Testing second-order perturbation theory for a quadratic-plus-quartic potential in three dimensions

(a) A particle in three dimensions has H = −∇² + V with V = r⁴/20 − r² (ħ²/2m = 1). E₀ is its lowest energy with angular momentum ℓ = 1. Let C be the energy through second order in P = r⁴/20 − 2r². First order is too high and the second-order term is negative, which suggests E₀ ≥ C. Prove or refute this.
(b) As in (a), with V = r⁴/10 − r² and P = r⁴/10 − 2r².

Bounds are rounded outwards (lower ones down, upper ones up), and in the proof C is rounded towards E₀. Gaps and percentages come from the rounded numbers as printed.

(a) Writing ψ = rYf(r), with Y a spherical harmonic, makes f a radial function in 5 dimensions, with ∇²f = f″ + 4f′/r and weight r⁴.

Without P the state is φ = e^(−r²/2), at energy 5. Averaging over the normalized φ², ⟨rⁿ⁺²⟩/⟨rⁿ⟩ = (n + 5)/2, so ⟨r²⟩ = 5/2, ⟨r⁴⟩ = 35/4, ⟨r⁶⟩ = 315/8 and ⟨r⁸⟩ = 3465/16. Then the first order is ⟨r⁴/20 − 2r²⟩ = 7/16 − 5 = −73/16. The correction gφ solves −∇²g + 2rg′ = −r⁴/20 + 2r² − 73/16, and matching powers gives g = 73r²/160 − r⁴/160. The second order is
  ⟨g(P + 73/16)⟩ = ⟨−r⁸/3200 + 113r⁶/3200 − 2409r⁴/2560 + 5329r²/2560⟩ = −693/10240 + 7119/5120 − 16863/2048 + 5329/1024 = −437/256
so C = 5 − 73/16 − 437/256 = −325/256 > −1.270.

Take f = φ = r⁴ e^(−r²/3), so that f′/φ = 4/r − 2r/3. Averaging over the normalized φ², ⟨rⁿ⁺²⟩/⟨rⁿ⟩ = 3(n + 13)/4, so ⟨1/r²⟩ = 4/33, ⟨r²⟩ = 39/4 and ⟨r⁴⟩ = 1755/16. Then
  kinetic = ⟨4r²/9 − 16/3 + 16/r²⟩ = 13/3 − 16/3 + 64/33 = 31/33
  potential = ⟨r⁴/20 − r²⟩ = 351/64 − 39/4 = −273/64
and E₀ ≤ 31/33 − 273/64 = −7025/2112 < −3.326. That is less than C, so the claim is false.

A valid lower bound. For real W(r), integrating ‖f′ + Wf‖² by parts gives H = A†A + U, with A = d/dr + W and U = V + div W − W², where div W = W′ + 4W/r (it is enough to treat f that vanish near r = 0). As A†A ≥ 0, E₀ ≥ inf U, and a number lies under U if the difference can be written with no negative term. With W = br² + ar, U = (1/20 − b²)r⁴ − 2abr³ − (a² + 1)r² + 6br + 5a, and inf U is largest near a = −0.472 and b = 0.224. For W = 11r²/50 − 12r/25,
  div W = 33r/25 − 12/5 and W² = 121r⁴/2500 − 132r³/625 + 144r²/625
  U = r⁴/625 + 132r³/625 − 769r²/625 + 33r/25 − 12/5
  U + 15/4 = (r − 25/8)²(r²/625 + 553r/2500 + 5459/40000) + 41r/3200 + 353/20480 ≥ 0
so E₀ ≥ −15/4 = −3.75.

So −3.750 ≤ E₀ ≤ −3.326, a gap of 26% of the height above the bottom of the well (1.62). Numerically (uncertified) E₀ ≈ −3.3794. On the same scale the lower bound misses it by 23%, and the upper by 3.3%. C ≈ −1.2695 lies above the numerical E₀ by 130% of that scale.

(b) Without P the state is φ = e^(−r²/2), at energy 5. Averaging over the normalized φ², ⟨rⁿ⁺²⟩/⟨rⁿ⟩ = (n + 5)/2, so ⟨r²⟩ = 5/2, ⟨r⁴⟩ = 35/4, ⟨r⁶⟩ = 315/8 and ⟨r⁸⟩ = 3465/16. Then the first order is ⟨r⁴/10 − 2r²⟩ = 7/8 − 5 = −33/8. The correction gφ solves −∇²g + 2rg′ = −r⁴/10 + 2r² − 33/8, and matching powers gives g = 33r²/80 − r⁴/80. The second order is
  ⟨g(P + 33/8)⟩ = ⟨−r⁸/800 + 53r⁶/800 − 561r⁴/640 + 1089r²/640⟩ = −693/2560 + 3339/1280 − 3927/512 + 1089/256 = −69/64
so C = 5 − 33/8 − 69/64 = −13/64 > −0.21.

Take f = φ = r³ e^(−r²/2), so that f′/φ = 3/r − r. Averaging over the normalized φ², ⟨rⁿ⁺²⟩/⟨rⁿ⟩ = (n + 11)/2, so ⟨1/r²⟩ = 2/9, ⟨r²⟩ = 11/2 and ⟨r⁴⟩ = 143/4. Then
  kinetic = ⟨r² − 6 + 9/r²⟩ = 11/2 − 6 + 2 = 3/2
  potential = ⟨r⁴/10 − r²⟩ = 143/40 − 11/2 = −77/40
and E₀ ≤ 3/2 − 77/40 = −17/40 < −0.42. That is less than C, so the claim is false.

A valid lower bound. With W = br² + ar, U = (1/10 − b²)r⁴ − 2abr³ − (a² + 1)r² + 6br + 5a, and inf U is largest near a = −0.151 and b = 0.256. For W = r²/4 − 2r/15,
  div W = 3r/2 − 2/3 and W² = r⁴/16 − r³/15 + 4r²/225
  U = 3r⁴/80 + r³/15 − 229r²/225 + 3r/2 − 2/3
  U + 199/256 = (r − 5/2)²(3r²/80 + 61r/240 + 17/960) + 7r²/7200 ≥ 0
so E₀ ≥ −199/256 > −0.78.

So −0.78 ≤ E₀ ≤ −0.42, a gap of 18% of the height above the bottom of the well (1.97). Numerically (uncertified) E₀ ≈ −0.532. On the same scale the lower bound misses it by 13%, and the upper by 5.7%. C ≈ −0.203 lies above the numerical E₀ by 17% of that scale.